Proving the ground-state spin of a dimer of e_g ions with six electrons as Hund's coupling varies

The cluster has four orbitals and six electrons, with model parameters in eV:
- ions A and B: orbitals z² and x²−y² at ε = 0; U = 3, J = 0.7
Each atom has Σ εᵢnᵢ + U Σ nᵢ↑nᵢ↓, plus Kanamori's (U − 5J/2)nᵢnⱼ − 2J Sᵢ·Sⱼ + J(c†ᵢ↑c†ᵢ↓cⱼ↓cⱼ↑ + h.c.) for each pair of its orbitals. The hopping −t Σσ (c†ᵢσ cⱼσ + h.c.) has t = 0.4 for A(z²)–B(z²); t = 0.1 for A(x²−y²)–B(x²−y²).

Let H(λ) be this Hamiltonian with J multiplied by λ. E(S) is the finite model's lowest energy with six electrons and total spin S. Which spin is lowest at each point of 0.6 ≤ λ ≤ 1.2?

Lower bounds are rounded down, intervals where the spin is proved are rounded inwards, and those that contain a crossing outwards. Percentages come from the printed intervals.

Values on a grid prove nothing in between, but each E is a minimum of functions linear in λ, and so is concave. It therefore lies above the chord through any two lower bounds, between their points, and below the straight line ⟨H(λ)⟩ of any one trial state, whose slope is that state's energy of the J terms per unit λ. The lower bounds below come from verified Cholesky factorizations (the numbers of multiplets are 10 for S = 0 and six for S = 1; 0.04 s in all), and the lines from the lowest state at each point, rounded upwards.

λ | E(0) ≥ | line above E(0) | E(1) ≥ | line above E(1)
0.6 | 13.5964 | 17.8037 − 7.0118λ | 13.6665 | 17.9504 − 7.1396λ
0.9 | 11.4919 | 17.8086 − 7.0184λ | 11.5079 | 18.0509 − 7.2698λ
0.95 | 11.1410 | 17.8097 − 7.0195λ | 11.1436 | 18.0841 − 7.3056λ
1.2 | 9.3853 | 17.8164 − 7.0258λ | 9.2853 | 18.4002 − 7.5956λ

The lines above E(0) from λ = 0.6 and 0.9 meet at λ ≈ 0.74242, at a height of 12.5980. The rival chord, under E(1), is at 12.6417 there and clears both ends too, so S = 0 on that whole interval. Between λ = 0.95 and 1.2, the chord under E(1) minus the line 17.8097 − 7.0195λ above E(0) goes from 0.002425 to −0.1010, which gives S = 0 from 0.95 up to 0.9558. The points were chosen one at a time, each near the middle of a long stretch that was still open. Using every interval's chords and the lines from its two ends, they decide this much:

point added | proved | share of the range left open
0.6 and 1.2 | S = 0 on (0.6, 0.84); S = 1 on (1.028, 1.2) | 31%
0.9 | S = 0 on (0.6, 0.94); S = 1 on (0.966, 1.2) | 4.3%
0.95 | S = 0 on (0.6, 0.9558); S = 1 on (0.9599, 1.2) | 0.68%

The singlet and the triplet cross somewhere in 0.9558 ≤ λ ≤ 0.9599. At λ = 0.95 their lines' slopes are −7.0195 and −7.3056, so raising λ favours the triplet.